Certified correlations of the spin-1 Heisenberg bond-alternating chain with single-ion anisotropy

Each cell n ∈ ℤ has spins aₙ and bₙ of length 1 (ħ = 1), and

H = Σₙ [−aₙ·bₙ + 0.5 [bₙ·aₙ₊₁ + (aᶻₙ)² + (bᶻₙ)²]].

Bound the mean of O = aᶻₙbᶻₙ, averaged over n, in every ground state, and then other correlations.

Bounds, including those on probabilities, are rounded outwards (lower ones down, upper ones up). Widths and probabilities come from the printed bounds.

The spectrum of O runs from −1 to 1. A matrix-product state of bond dimension χ = 48 has energy at most U = −1.1874 per cell. A ground state of H is a trial state for H + tΣₙO, so if that operator's energy is at least L(t), then t⟨O⟩ ≥ L(t) − U.

For t = 1, that operator is the sum of the translates of

K = −0.35 a₁·b₁ − 0.65 a₂·b₂ + 0.4 b₁·a₂ + 0.1 b₂·a₃ + 0.05 (aᶻ₁)² + 0.5 (aᶻ₂)² − 0.05 (aᶻ₃)² + 0.35 (bᶻ₁)² + 0.15 (bᶻ₂)² + 0.35 aᶻ₁bᶻ₁ + 0.65 aᶻ₂bᶻ₂.

The lowest sectors of K begin at −1.380 for total Sᶻ = 0, −1.373 for ±1 and −1.218 for ±2. So ⟨O⟩ ≥ (−1.380 + 1.1874)/1 ≥ −0.193.

For t = −0.5, take

K = −0.35 a₁·b₁ − 0.65 a₂·b₂ + 0.34 b₁·a₂ + 0.16 b₂·a₃ + 0.11 (aᶻ₁)² + 0.37 (aᶻ₂)² + 0.02 (aᶻ₃)² + 0.22 (bᶻ₁)² + 0.28 (bᶻ₂)² − 0.2 aᶻ₁bᶻ₁ − 0.3 aᶻ₂bᶻ₂.

The lowest sectors of K begin at −1.248565 for total Sᶻ = 0, −1.249001 for ±1 and −1.115 for ±2. So ⟨O⟩ ≤ (−1.250 + 1.1874)/(−0.5) ≤ 0.126.

Averaged over translations, any state's density matrix on the consecutive sites a₁, b₁, a₂, b₂, a₃, b₃ (written a₁…b₃) has equal marginals on its first and last four spins. Minimizing the energy over all such matrices, at round values of t picked with hindsight from the optimization below, gives:

t | L(t) | ⟨O⟩
−1 | −1.589 | ≤ 0.402
−0.5 | −1.223 | ≤ 0.072
−0.2 | −1.2120 | ≤ 0.123
0.5 | −1.275 | ≥ −0.176
1 | −1.362 | ≥ −0.175
2 | −1.654 | ≥ −0.234

With t optimized for each side, and shown rounded, the interval closes as follows. Each row rests on separate certificates, which are not printed. Widths are fractions of the operator's spectral range.

best cluster tried of each length, by L(0) | L(0) | best t (lower, upper) | ⟨O⟩ | width | time
a₁b₁a₂ | −1.322 | 2.01, −0.473 | −0.291 to 0.250 | 27% | 0.1 s
a₁…b₂ | −1.277 | 1.07, −0.467 | −0.233 to 0.250 | 24% | 0.2 s
a₁…a₃ | −1.233 | 0.978, −0.396 | −0.190 to 0.106 | 15% | 0.7 s
a₁…b₃ | −1.222 | 0.71, −0.43 | −0.169 to 0.060 | 11% | 3 s

Without any U, a₁…b₃ allows −1 to 1; with U = −1.041 (χ = 1), −0.296 to 0.358; with U = −1.16 (χ = 2), −0.201 to 0.121; with U = −1.1835 (χ = 4), −0.174 to 0.069.

The same method bounds other means. The last two columns, from the density matrix that gives L(0) and from the trial state, are uncertified.

operator | spectral range | proved on a₁…b₃ | width | at L(0) | trial state
aₙ·bₙ | 3 | 0.835 to 0.993 | 5.3% | 0.942 | 0.936
bₙ·aₙ₊₁ | 3 | −1.556 to −1.126 | 14% | −1.364 | −1.319
(aᶻₙ)² | 1 | 0.294 to 0.519 | 23% | 0.402 | 0.408
aᶻₙbᶻₙ | 2 | −0.169 to 0.060 | 11% | −0.068 | −0.056
aˣₙbˣₙ + aʸₙbʸₙ | 2.828 | 0.840 to 1.141 | 11% | 1.010 | 0.992
bᶻₙaᶻₙ₊₁ | 2 | −0.298 to −0.091 | 10% | −0.183 | −0.171
bˣₙaˣₙ₊₁ + bʸₙaʸₙ₊₁ | 2.828 | −1.266 to −1.027 | 8.5% | −1.181 | −1.148
aᶻₙaᶻₙ₊₁ | 2 | −0.159 to 0.006 | 8.3% | −0.060 | −0.055
aˣₙaˣₙ₊₁ + aʸₙaʸₙ₊₁ | 2.828 | −1.094 to −0.798 | 10% | −0.991 | −0.935

These averages over n have consequences. The spins bₙ and aₙ₊₁ are entangled for at least some n, as −1.126 < −1, the limit for separable states. The spin aₙ has z component 0 with mean probability 48.1 to 70.6%. The spins bₙ and aₙ₊₁ are entangled for at least some n, as −1.027 < −1. The signs of ⟨aᶻₙbᶻₙ⟩ and ⟨aᶻₙaᶻₙ₊₁⟩ stay open.